Whole electrons as constraints: HNC⁺ as the C–N bond stretches, (7e, 7o)

The model geometry is linear, with these bond lengths in Å: C–N 1.14; N–H 1.03. From there C–N is set to r = 1.14, 2.3, 2.9 and 3.6 Å, the pieces moving rigidly. At each point H is the Coulomb Hamiltonian of 7 electrons in the 7 active orbitals of a ²B₁ CASSCF/cc-pVDZ solution, with 3 inner orbitals (3 a₁) kept full. The orbitals are instead those of ²A₁ at 1.14 Å. This finite model is defined by its integrals in double precision, and its lower bounds say nothing about the continuum.

The active orbitals are rotated to diagonalize their Löwdin population on one side of the bond, A (C), assigned to A if that exceeds ½, and made natural within each side. At 3.6 Å, A has orbitals 1, 2, 3 and 4 of these (C2v labels):
1 (a₁): C 2sσ
2 (b₂): C 2pπ
3 (a₁): C 2pσ
4 (b₁): C 2pπ
5 (a₁): σ on N; N 2p 50%, N 2s 46%
6 (b₁): N 2pπ
7 (b₂): N 2pπ

E(r) is H's lowest doublet eigenvalue, in millihartree (mEh) from −92.592 hartree, and the stretching energy is E(3.6 Å) − E(1.14 Å). Do the density-matrix lower bounds share out fractions of an electron, and what does it buy to forbid that?

Energy bounds are rounded outwards (lower ones down, upper ones up). The gaps and percentages that follow come from the printed numbers.

⟨H⟩ is linear in the one- and two-electron density matrices (the moments), so its minimum under conditions that every state obeys is a lower bound, here certified in interval arithmetic. The minimizing moments are called the optimum. With annihilators a, occupations n = a†a and their total N, ⟨B†B⟩ ≥ 0 for any linear combination B of monomials aa (D), a†a† (Q) or a†a (G). For aaa (T1) or a†aa (T2), the three-electron terms cancel in ⟨B†B + BB†⟩ ≥ 0. With S_z = S = 1/2, the sum rules are ⟨X(N↑ − 4)⟩ = ⟨X(N↓ − 3)⟩ = ⟨XS₊⟩ = 0 for X = 1 or a†a.

A count K, meaning a sum of occupations with integer coefficients, has integer eigenvalues, so ⟨(K − j)(K − j − 1)⟩ ≥ 0 for every whole j. This cut is linear in the moments. It says that if ⟨K⟩ has the fractional part f, then K's variance is at least f(1 − f), where G only asks for 0.

Full CI gives a numerically exact trial state Ψ, and a stretching energy of 289.341 mEh. Each lower bound below is followed by its gap to the trial energy, as a share of that. N_A counts the active electrons on A, and is listed by its mean and variance (rounded and uncertified). A ! marks a variance that no state could have.
r | E ≤ | N_A in Ψ | E ≥ by DQG | its N_A | E ≥ by DQG+T1+T2 | its N_A
1.14 Å | −0.219 | 3.578, 0.815 | −10.55 (3.6%) | 3.583, 0.777 | −1.113 (0.31%) | 3.579, 0.808
2.3 Å | 242.79 | 3.358, 0.244 | 210.5 (11%) | 3.400, 0.173 ! | 240.21 (0.89%) | 3.366, 0.234
2.9 Å | 275.154 | 3.051, 0.049 | 244.4 (11%) | 3.231, 0.028 ! | 266.84 (2.9%) | 3.183, 0.036 !
3.6 Å | 289.122 | 3.006, 0.006 | 249.7 (14%) | 3.246, 0.003 ! | 273.07 (5.5%) | 3.232, 0.010 !
So at 3.6 Å, DQG and DQG+T1+T2 share the charge between the sides as no state or mixture of states could.

At 3.6 Å, Ψ has the leading weights |2100211⟩ 0.948, |0102211⟩ 0.023, |0120211⟩ 0.023, |2110111⟩ 0.0055 (digits are occupations), and the mean occupations 1.91, 1.00, 0.05, 0.05, 1.99, 1.00, 1.00. The DQG optimum has 1.83, 0.84, 0.22, 0.34, 1.97, 0.89, 0.89. A search over coefficients 0 and ±1 now adds, at first one at a time, cuts that are violated by over 0.001 (n with no arrow counts both spins). Each line describes the optimum under the cuts above it, only the first few are shown, and a sum marked ≈ was taken before rounding. From DQG, each line's cut is the best of up to six tried, except an opening one for N_A.

From DQG, where E ≥ 249.7:
K = N_A = n₁ + n₂ + n₃ + n₄ has the mean 1.835 + 0.843 + 0.225 + 0.344 ≈ 3.246 and, from its terms' variances and covariances, the variance 0.298 + 0.138 + 0.237 + 0.276 + 2(−0.028 − 0.143 − 0.139 − 0.028 − 0.078 − 0.057) ≈ 0.003, below 0.246×0.754 = 0.185 (in Ψ, 3.006 and 0.006). Imposing ⟨(K − 3)(K − 4)⟩ ≥ 0 gives E ≥ 276.01, with 67% of the gap closed.
K = n₁↓ + n₂↑ + n₃↑ + n₄↑ + n₅↑ + n₆↑ + n₇↑ − n₁↑ − n₂↓ − n₃↓ − n₄↓ − n₅↓ has the mean 1.414 and the variance 0.147, below 0.414×0.586 = 0.243 (in Ψ, 1.334 and 0.223). Imposing ⟨(K − 1)(K − 2)⟩ ≥ 0 gives E ≥ 276.57, with 68% of the gap closed so far.

From DQG+T1+T2, where E ≥ 273.07:
K = N_A = n₁ + n₂ + n₃ + n₄ has the mean 3.232 and the variance 0.010, below 0.232×0.768 = 0.178 (in Ψ, 3.006 and 0.006). Imposing ⟨(K − 3)(K − 4)⟩ ≥ 0 gives E ≥ 287.718, with 91% of the gap closed.

At 2.3 Å, the orbitals are 1 [C 2sσ, a₁], 2 [C 2pπ, b₂], 3 [C 2pσ, a₁], 4 [C 2pπ, b₁], 5 [σ on N, a₁], 6 [N 2pπ, b₂] and 7 [N 2pπ, b₁], with the first 4 on A. Ψ has the leading weights |2100211⟩ 0.612, |2110111⟩ 0.326, |0102211⟩ 0.017, |0112111⟩ 0.0083, and the mean occupations 1.93, 1.00, 0.37, 0.06, 1.65, 1.00, 0.99. The DQG optimum has 1.84, 0.80, 0.38, 0.39, 1.63, 0.99, 0.99.

From DQG, where E ≥ 210.5:
K = N_A = n₁ + n₂ + n₃ + n₄ has the mean 1.837 + 0.796 + 0.381 + 0.386 ≈ 3.400 and, from its terms' variances and covariances, the variance 0.289 + 0.187 + 0.277 + 0.296 + 2(−0.051 − 0.091 − 0.167 − 0.004 − 0.120 − 0.005) ≈ 0.173, below 0.400×0.600 = 0.240 (in Ψ, 3.358 and 0.244). Imposing ⟨(K − 3)(K − 4)⟩ ≥ 0 gives E ≥ 216.8, with 20% of the gap closed.
K = n₁↑ + n₂ + n₆ has the mean 2.723 and the variance 0.150, below 0.723×0.277 = 0.200 (in Ψ, 2.966 and 0.035). Imposing ⟨(K − 2)(K − 3)⟩ ≥ 0 gives E ≥ 217.0, with 20% of the gap closed so far.
K = n₁↓ + n₂↑ + n₃↑ + n₄↑ + n₅↑ + n₆↑ + n₇↑ − n₁↑ − n₂↓ − n₃↓ − n₄↓ − n₅↓ has the mean 1.448 and the variance 0.204, below 0.448×0.552 = 0.247 (in Ψ, 1.348 and 0.252). Imposing ⟨(K − 1)(K − 2)⟩ ≥ 0 gives E ≥ 217.1, with 20% of the gap closed so far.
K = n₁↓ + n₃ + n₅ has the mean 2.939 and the variance 0.040, below 0.939×0.061 = 0.057 (in Ψ, 2.980 and 0.037). Imposing ⟨(K − 2)(K − 3)⟩ ≥ 0 gives E ≥ 217.2, with 21% of the gap closed so far.

From DQG+T1+T2, where E ≥ 240.21:
K = n₁↑ + n₂ + n₆ has the mean 2.9047 and the variance 0.0795, below 0.9047×0.0953 = 0.0862 (in Ψ, 2.9657 and 0.0347). Imposing ⟨(K − 2)(K − 3)⟩ ≥ 0 gives E ≥ 240.23, with 0.8% of the gap closed.

The lower bounds after up to 48 such cuts each (at most 12 a round), with the share of each gap that the cut for N_A alone closes, and that all of them close (– if the search found none violated by over 0.001 at the start, or there was no gap):
r | DQG and cuts | N_A alone | all cuts | DQG+T1+T2 and cuts | N_A alone | all cuts
1.14 Å | −10.50 (3.6%) | – | 0.5% | −1.113 (0.31%) | – | –
2.3 Å | 217.8 (8.6%) | 20% (E ≥ 216.8) | 23% | 240.23 (0.88%) | – | 0.8%
2.9 Å | 261.95 (4.6%) | 53% (E ≥ 260.83) | 57% | 273.774 (0.48%) | 83% (E ≥ 273.774) | 83%
3.6 Å | 277.18 (4.1%) | 67% (E ≥ 276.01) | 70% | 287.718 (0.49%) | 91% (E ≥ 287.718) | 91%

At 3.6 Å, DQG with cuts (31 s, the whole search included) is tighter than DQG+T1+T2 without (6.3 s). In this orbital space the stretching energy is at least 249.7 − (−0.219) = 249.919 mEh by DQG, and at least 287.718 − (−0.219) = 287.937 by DQG+T1+T2 and cuts.